Zero-energy scattering off a soft barrier

(a) In three dimensions H = −∇² + V (ħ²/2m = 1), with V = 20 + 40r² for r < 1 and V = 0 beyond. The regular zero-energy solution with ℓ = 1 has the radial part r(1 − a/r³) outside. Enclose a.
(b) The regular zero-energy solution with ℓ = 2 has the radial part r²(1 − a/r⁵) outside. The rest is as in (a).

Bounds are rounded outwards (lower ones down, upper ones up). Gaps and percentages come from the rounded numbers as printed.

(a) Write that part as rf. Then f + Kf = 1, where K takes each rⁿ in Vf to ((n + 5)/3 − rⁿ⁺²)/((n + 2)(n + 5)). K is positive for the product (f, g) = (1/3)∫Vfg r⁴dr, and a = (1, (1 + K)⁻¹1). The Born terms are mₖ = (1, Kᵏ1).

m₀ = (1, 1) = 4/3 + 40/21 = 68/21. As K ≥ 0, a ≤ 68/21 < 3.239.

K1 = 20/3 − 2r² − 10r⁴/7, so m₁ = (1, K1) = 80/9 + 680/63 − 760/189 − 400/231 = 28960/2079. Schwinger's a ≥ 2(1, g) − (g, (1 + K)g) with constant g gives a ≥ m₀²/(m₀ + m₁) = (68/21)²/(35692/2079) = 38148/62461 > 0.610.

m₂ = (K1, K1) = 1600/27 + 1600/27 − 28720/567 − 10240/693 + 4400/637 + 800/441 = 35081920/567567. The same step on m₀ − a = (1, K(1 + K)⁻¹1) gives a ≤ m₀ − m₁²/(m₁ + m₂) = 68/21 − (28960/2079)²/(3908000/51597) < 0.677.

So 0.610 ≤ a ≤ 0.677, a gap of 10% of a itself. Numerically (uncertified) a ≈ 0.6498. On the same scale the lower bound misses it by 6.1%, and the upper bounds 3.239 and 0.677 by 398% and 4.2%. The partial sums of the Born series Σ(−1)ᵏmₖ are 3.24, −10.7 and 51.1, and it diverges, since its terms have begun to grow.

(b) Write that part as r²f. Then f + Kf = 1, where K takes each rⁿ in Vf to ((n + 7)/5 − rⁿ⁺²)/((n + 2)(n + 7)). K is positive for the product (f, g) = (1/5)∫Vfg r⁶dr, and a = (1, (1 + K)⁻¹1).

m₀ = (1, 1) = 4/7 + 8/9 = 92/63. As K ≥ 0, a ≤ 92/63 < 1.461.

K1 = 4 − 10r²/7 − 10r⁴/9, so m₁ = (1, K1) = 16/7 + 184/63 − 1000/693 − 80/117 = 9248/3003. Schwinger's a ≥ 2(1, g) − (g, (1 + K)g) with constant g gives a ≥ m₀²/(m₀ + m₁) = (92/63)²/(40900/9009) > 0.469.

m₂ = (K1, K1) = 64/7 + 64/7 − 52400/4851 − 18560/5733 + 3440/1701 + 800/1377 = 28324544/4135131. The same step on m₀ − a = (1, K(1 + K)⁻¹1) gives a ≤ m₀ − m₁²/(m₁ + m₂) = 92/63 − (9248/3003)²/(3732640/375921) < 0.506.

So 0.469 ≤ a ≤ 0.506, a gap of 7.5% of a itself. Numerically (uncertified) a ≈ 0.4941. On the same scale the lower bound misses it by 5.1%, and the upper bounds 1.461 and 0.506 by 196% and 2.4%. The partial sums of the Born series Σ(−1)ᵏmₖ are 1.46, −1.62 and 5.23, and it diverges, since its terms have begun to grow.